A Delsarte–Yudin test of the axes through the roots of E₈ as a ground state of −r on ℝP⁷

N = 120 undirected axes in ℝ⁸ act as classical particles. Two at an angle θ have the distance r = sin θ. The energy E sums −r over all 7140 pairs, and E₀ is its minimum. The candidate is the axes through the roots of E₈, normalized.

Bounds are rounded outwards (lower ones down, upper ones up).

The Coxeter number is 30, so there are 8 × 30 roots. Each has its negative, 2 × 30 − 4 = 56 roots at 60°, as many at 120°, and the rest at 90°. Opposite points share an axis, so the counts at ± each inner product are added and halved.

With t = cos²θ, a pair has f(t) = −(1 − t)^(1/2). The zonal polynomials of ℝP⁷ are P₁ = (8t − 1)/7, P₂ = (40t² − 20t + 1)/21, P₃ = (896t³ − 840t² + 180t − 5)/231, P₄ = (3840t⁴ − 5376t³ + 2240t² − 280t + 5)/429, … Decimals are calculated from unrounded values, and then rounded.
t | partners n | f | P₁ | P₂ | P₃ | P₄
0 | 63 | −1 | −1/7 | 1/21 | −5/231 | 5/429
1/4 | 56 | −0.866025404 | 1/7 | −1/14 | 1/154 | 2/143
So E/N = ½ Σ n f = −55.7487113. The candidate's structure factors S_k = 1 + Σ n P_k are S₁ = 0, S₂ = 0, S₃ = 0, S₄ = 360/143, so it's a 3-design. Any configuration's S_k are sums of squares, and for h = Σ c_k P_k,
2E/N = 120c₀ − h(1) + Σ n (f − h) + Σ_(k≥1) c_k S_k.
A bound needs h ≤ f and c₁, c₂, … ≥ 0.

Equality needs h to touch f at each of the candidate's values of t, tangentially except at 0. That takes degree 2, which the design's strength covers. The divided differences of f at 0, 1/4, 1/4 are
order 0: −1, −0.866025404, −0.866025404
order 1: 0.535898385, 0.577350269
order 2: 0.165807537
Newton's products expand as
t = 1/8 + (7/8) P₁
t(t − 1/4) = 1/160 + (7/32) P₁ + (21/40) P₂
So h = −0.931976405 + 0.505181486 P₁ + 0.0870489571 P₂. The slack f − h = t(t − 1/4)² f⁽³⁾(ξ)/6 is nonnegative, like every derivative of f.

Hence E₀/N ≥ (120c₀ − h(1))/2 ≈ (120 × (−0.931976405) − (−0.339745962))/2. Both slack sums vanish exactly on the candidate, so it is a ground state, and −55.748712 ≤ E₀/N ≤ −55.748711. Newton's products have no negative coefficient on P₁, P₂, …, so the proof works for every f with nonnegative derivatives: the candidate is universally optimal in Cohn and Kumar's sense.

Lower degrees give −55.90 (degree 1, contacts at 0.118).